A four-state model of the inverse-distance sum at S in sulfur trioxide, bounded by hand

Sulfur trioxide, SO₃, is trigonal planar, in the yz plane with one bond along z. It has S–O = 1.45 Å. Take the Coulomb Hamiltonian Ĥ of 24 electrons (16 more are frozen) in 14 orbitals: 4a₁′² 3e′⁴ 5a₁′² 4e′⁴ 2a₂″² 5e′⁴ 1e″⁴ 1a₂′² of Hartree–Fock (RHF) in cc-pVDZ, and the lowest 2 of the 4 virtual combinations closest to the STO-3G space. A is the inverse-distance sum at S, Σ1/r over the active electrons, with r measured from the S nucleus (in a₀⁻¹).

Keep only the RHF determinant Φ and the normalized parts 1e″² → 3a₂″² of ĤΦ, 2a₂″ → 3a₂″ of AΦ and 5e′ 1e″ → 3a₂″ 6a₁′ of ĤΦ. In that order, rounding defines a finite model. With rows separated by semicolons, the energy above Φ's, in 0.01 Eh, is
H = [0, 12, 0, 12; 12, 92, 18, 8; 0, 18, 58, 9; 12, 8, 9, 95],
and A = 10.4237 + 0.01B, with
B = [0, 0, 28, 0; 0, 44, 0, 0; 28, 0, 8, 0; 0, 0, 0, 41].
Enclose ⟨B⟩ in the lowest eigenvector ψ of H, whose eigenvalue is E₀. Bounds are rounded outwards.

The bounds on s² and 2sΔ, and the second proof's energy U, are rounded up before they are used. Widths and the percentage come from the printed numbers.

Without its first row and column, H has Gershgorin discs that start at 92 − 18 − 8 = 66, 58 − 18 − 9 = 31 and 95 − 8 − 9 = 78. By interlacing, its second eigenvalue is at least β = 31. The discs of B give −28 ≤ B ≤ 44. A trial vector with mean energy U and variance σ² is within an angle of ψ whose sine s obeys s² ≤ σ²/(σ² + (β − U)²). If B has mean b and variance Δ² in it, splitting ψ along and across it gives b − 2sΔ − s²(b + 28) ≤ ⟨B⟩ ≤ b + 2sΔ + s²(44 − b).

Φ itself has U = b = 0, σ² = 12² + 12² = 288 and Δ² = 28² = 784. So s² ≤ 288/(288 + 31²) ≈ 0.231, 2sΔ ≤ 27.0, and ⟨B⟩ lies in [−34, 38].

First-order perturbation theory gives (1, −12/92, 0/58, −12/95), and 20 times that rounds to v = (20, −3, 0, −3). Then v·v = 418, Hv = (−72, −60, −81, −69) and Bv = (0, −132, 560, −123), so U = −1053/418 ≈ −2.5191, σ² = 20106/418 − U² ≈ 41.754, b = 765/418 ≈ 1.830 and Δ² = 346153/418 − b² ≈ 824.8. So s² ≤ 41.754/(41.754 + 33.519²) ≈ 0.0359, 2sΔ ≤ 10.9, and ⟨B⟩ lies in [−11, 15].

Correcting each entry but the first by its residual over H_ii − U gives (20, −3 + 67.6/94.5, 81/60.5, −3 + 76.6/97.5), and 5 times that rounds to v = (100, −11, 7, −11). Then v·v = 10291, Hv = (−264, 226, 109, 130) and Bv = (196, −484, 2856, −451), so U = −29553/10291 ≈ −2.87173, σ² = 149553/10291 − U² ≈ 6.2856, b = 49877/10291 ≈ 4.847 and Δ² = 8632809/10291 − b² ≈ 815.4. So s² ≤ 6.2856/(6.2856 + 33.872²) ≈ 0.00545, 2sΔ ≤ 4.22, and ⟨B⟩ lies in [0.4, 9.3].

A second proof needs no gap. If H + λB − L is positive, its mean in ψ gives λ⟨B⟩ ≥ L − E₀ ≥ L − U, with U = −2.871 from the last v. Each L is just under the lowest eigenvalue of H + λB, found numerically, at the best of 12 round λ of each sign. For λ = 0.05 and L = −2.757 that matrix is [2.757, 12, 1.4, 12; 12, 96.957, 18, 8; 1.4, 18, 61.157, 9; 12, 8, 9, 99.807]. Eliminating from the last row up, exactly but shown rounded, leaves [1.3142, 11.0381, 0.3179; 11.0381, 96.3158, 17.2786; 0.3179, 17.2786, 60.3454], then [1.3125, 10.9471; 10.9471, 91.3684], and finally 1.3125 − 10.9471²/91.3684 ≈ 0.0009. All pivots are positive, so ⟨B⟩ ≥ (−2.757 + 2.871)/0.05 = 2.28.

For λ = −0.05 and L = −3.18 that matrix is [3.18, 12, −1.4, 12; 12, 92.98, 18, 8; −1.4, 18, 60.78, 9; 12, 8, 9, 96.13]. Eliminating from the last row up, exactly but shown rounded, leaves [1.682, 11.0014, −2.5235; 11.0014, 92.3142, 17.251; −2.5235, 17.251, 59.9374], then [1.5758, 11.7277; 11.7277, 87.3491], and finally 1.5758 − 11.7277²/87.3491 ≈ 0.001. All pivots are positive, so ⟨B⟩ ≤ (−3.18 + 2.871)/(−0.05) = 6.18.

The second proof's interval is 2.3 times narrower than the first proof's best. Together they put ⟨B⟩ in [2.28, 6.18], and this model's ⟨A⟩ in [10.4465, 10.4855] a₀⁻¹. Diagonalization (uncertified) gives E₀ = −2.930, a second eigenvalue of 50.3 against β = 31, and ⟨B⟩ = 4.227, of whose size the width is 92%. With all ¹A₁ states of these orbitals, ⟨A⟩ would be 10.477; the bounds cover neither the truncation nor the rounding.